Ground state of 28 particles with the Riesz repulsion 1/r² on an open cylinder

28 identical classical particles lie on the cylinder ρ = 1, 0 ≤ z ≤ 4 (ρ is the distance from the z axis). Each of the 378 pairs adds v = 1/r², with r the straight-line distance. Enclose the lowest energy E₀ over all configurations.

Bounds are rounded outwards (lower ones down, upper ones up). Gaps come from the printed bounds.

The tangent in r² at r = 3.22 gives v ≥ 0.19289 − 0.0093021r² (rounded outwards). All points lie in a ball of squared radius 5, so Σ_pairs r² ≤ 3920, and E₀ ≥ 36.4. A regular 28-gon at ρ = 1 has the distances 0.224, 0.445, 0.661, 0.868, 1.064, 1.247, 1.414, 1.564, 1.693, 1.802, 1.888, 1.95, 1.987, 2. Unrounded, they give v = 19.94, 5.049, 2.292, 1.328, 0.8832, 0.6431, 0.5000, 0.4090, 0.3487, 0.3080, 0.2806, 0.2630, 0.2532, 0.2500, so E₀ ≤ 914.

The best of 600 numerical descents (point group Cs), with its particles grouped by place on the meridian, and with distances and energies from the unrounded positions:
particles | ρ | z | azimuths φ (°) | nearest r | Σv within
7 | 1 | 0 | 0 52 103 154 205 257 308 | 0.85 to 0.87 | 14.00
5 | 1 | 1.02 to 1.18 | 35 110 171 243 319 | 1.02 to 1.08 | 5.05
4 | 1 | 2 | 71 199 280 357 | 1.05 to 1.15 | 2.76
5 | 1 | 2.82 to 2.98 | 35 110 171 243 319 | 1.02 to 1.08 | 5.05
7 | 1 | 4 | 0 52 103 154 205 257 308 | 0.85 to 0.87 | 14.00
Pairs between rows add 14.44 (1 with 2), 4.95 (1 with 3), 3.37 (1 with 4), 2.74 (1 with 5), 9.35 (2 with 3), 4.97 (2 with 4), 3.37 (2 with 5), 9.35 (3 with 4), 4.95 (3 with 5), 14.44 (4 with 5). The total, verified and rounded up, gives E₀ ≤ 112.79.

Let K(x, x′) = Σ_m K_m(s, s′) cos m(φ − φ′), s being the place on the meridian. If each K_m is a positive semidefinite form in a few functions of s, then Σ_ij K, with i = j included, is a sum of squares. Subtracting it and sharing the one-body terms among the pairs gives E₀ ≥ 378 min [v − 2K(x, x′) + W(x) + W(x′)] with W = −K(x, x)/27. With functions adapted to the trial configuration above, a semidefinite program picks K at sampled positions, and the minimum is then bounded rigorously on small cells that cover all positions. Its dual, the relaxed optimum, is a pair distribution that no configuration need have. The table gives its (uncertified) particle count and mean z in zones cut midway between the rows above. Gaps are relative to 28a|v′(a)| = 62.3, with a = 0.948 the median nearest distance.
functions for m = 0, 1, … | relaxed optimum | lower bound | gap | seconds
5 4 2 | 10.32 at ≈0, 0.85 at 1.27, 5.72 at 2.01, 0.76 at 2.69, 10.35 at 4 | 86.6 | 42% | 7.2
7 5 4 3 | 8.78 at ≈0, 4.14 at 1.31, 2.14 at 2, 4.16 at 2.69, 8.78 at 4 | 101.1 | 19% | 7.3
9 7 7 6 5 2 | 7.37 at ≈0, 5.16 at 1.15, 2.94 at 2, 5.16 at 2.85, 7.37 at 4 | 110.75 | 3.3% | 8.5
12 11 10 10 9 7 6 4 | 6.88 at ≈0, 4.82 at 1.03, 4.61 at 2, 4.81 at 2.97, 6.88 at 4 | 112.34 | 0.72% | 26
13 12 11 11 10 9 7 6 2 | 6.89 at ≈0, 4.81 at 1.03, 4.61 at 2, 4.81 at 2.97, 6.88 at 4 | 112.37 | 0.67% | 29

A harmonic costs nothing on a thin ring where its own sum vanishes. On the trial's first row of 7, the unrounded angles give Σ_ij cos m(φ − φ′) = 0.0004, 0.003, 0.0003, 0.0005, 0.02, 0.02, 48.88, 0.02 for m = 1 to 8. Of the best kernel's gap of 0.42 (with shares from unrounded values), 49% is the trial's Σ_ij K, led by m = 1 (13%), m = 2 (10%), m = 3 (9%) and m = 0 (5%). Passing from sampled positions to whole cells loses 17%, and the rest is pairs above the minimum.

The number n of particles with 1.625 < z < 2.375 is 4 in the trial and 4.61 in the best kernel's relaxed optimum. Once n is fixed, pairs with two, one or no particles there can have separate minima. For n = 4 a new kernel gives 6 × 0.282126 + 96 × 0.295806 + 276 × 0.298116 ≥ 112.37. One more kernel is made for n = 0 to 3 together and one for n = 5 to 28 together (68 s in all), and each n takes the best bound from any kernel, the earlier ones included:
n | E, at least
0 | 112.74
1 | 112.65
2 | 112.56
3 | 112.46
4 to 5 | 112.37
6 | 112.56
7 | 112.75
8 to 28 | 112.94
Bounds above 112.79 rule out all but n = 0 to 7 for a ground state. In all, 112.37 ≤ E₀ ≤ 112.79, a gap of 0.67% against the tangent's 123%.